Sums of squares for the compass chain in a field

Each cell n ∈ ℤ has two spins ½, with Pauli matrices (Xₙ, Yₙ, Zₙ) and (X′ₙ, Y′ₙ, Z′ₙ), and

H = Σₙ [−XₙX′ₙ + 0.5 Z′ₙZₙ₊₁ − 2 (Zₙ + Z′ₙ)].

Bound the ground-state energy per cell, e, by writing H as a constant plus squares.

Bounds are rounded outwards (lower ones down, upper ones up), but values after ≈ are rounded to the nearest. Gaps come from the printed numbers.

Term by term, e ≥ −5.5. Anticommuting terms do better: (−X₁X′₁ − 2Z′₁)² = 5, which leaves −2Z₁ and 0.5Z′₁Z₂, so e ≥ −2 − √5 − 0.5 ≥ −4.737.

A square A†A has a nonnegative mean, and a Pauli string's lies in [−1, 1]. Write ≃ for equality once summed over translates.
A = 7 − 8Z₂ + 2Z′₁Z₂ − 4X₂X′₂ has A†A = 133 − 32Z′₁ − 112Z₂ + 28Z′₁Z₂ − 56X₂X′₂ ≃ 133 − 112Z₁ − 32Z′₁ − 56X₁X′₁ + 28Z′₁Z₂.
The summand of H is then ≃ (1/56) A†A − 19/8 − (10/7) Z′₁, so e ≥ −19/8 − 10/7 = −213/56 ≈ −3.8036.

A better choice:
B = 3 − 3Z′₁ − X₁X′₁ has B†B = 19 − 18Z′₁ − 6X₁X′₁.
C = 3 − 3Z₁ − X₁X′₁ has C†C = 19 − 18Z₁ − 6X₁X′₁.
D = 1 − Z′₁ − Z₂ + Z′₁Z₂ has D†D = 4 − 4Z′₁ − 4Z₂ + 4Z′₁Z₂ ≃ 4 − 4Z₁ − 4Z′₁ + 4Z′₁Z₂.
The summand of H is then ≃ (1/12) B†B + (1/12) C†C + (1/8) D†D − 11/3, so e ≥ −11/3 ≈ −3.6667.

Matrix-product states of bond dimension χ give e ≤ −3.661162 (χ = 2 to 32). From its unrounded means, the best has ⟨B†B⟩ = 0.0274, ⟨C†C⟩ = 0.0274 and ⟨D†D⟩ = 0.0076. With their weights these contribute 0.00228 + 0.00228 + 0.00095 = 0.00551, which up to rounding is its excess over −11/3. The best product state found has −3.500000, which puts the correlation energy at about 0.161162. Gaps to −3.661162 below are fractions of that.

A semidefinite program finds the best squares built from all strings, of limited length, in a window of sites (ordered 1, 1′, 2, …), with leftover terms of H bounded by their size:

most factors | most sites spanned | window | strings | e ≥ | gap | time
1 | 1 | 4 | 13 | −3.727 | 41% | 0.02 s
1 | 1 | 12 | 37 | −3.727 | 41% | 0.02 s
2 | 2 | 4 | 40 | −3.66129 | 0.079% | 0.02 s
2 | 2 | 10 | 112 | −3.661175 | 0.0081% | 0.06 s
2 | 3 | 6 | 100 | −3.661164 | 0.0012% | 0.05 s

So −3.661164 ≤ e ≤ −3.661162. The lower bound comes from the row (2, 3, 6), by a separate certificate that is not printed.

uncertified mean | best row's optimum | trial state
XₙX′ₙ | 0.312 | 0.312
Z′ₙZₙ₊₁ | 0.902 | 0.902
Zₙ | 0.950 | 0.950
Z′ₙ | 0.950 | 0.950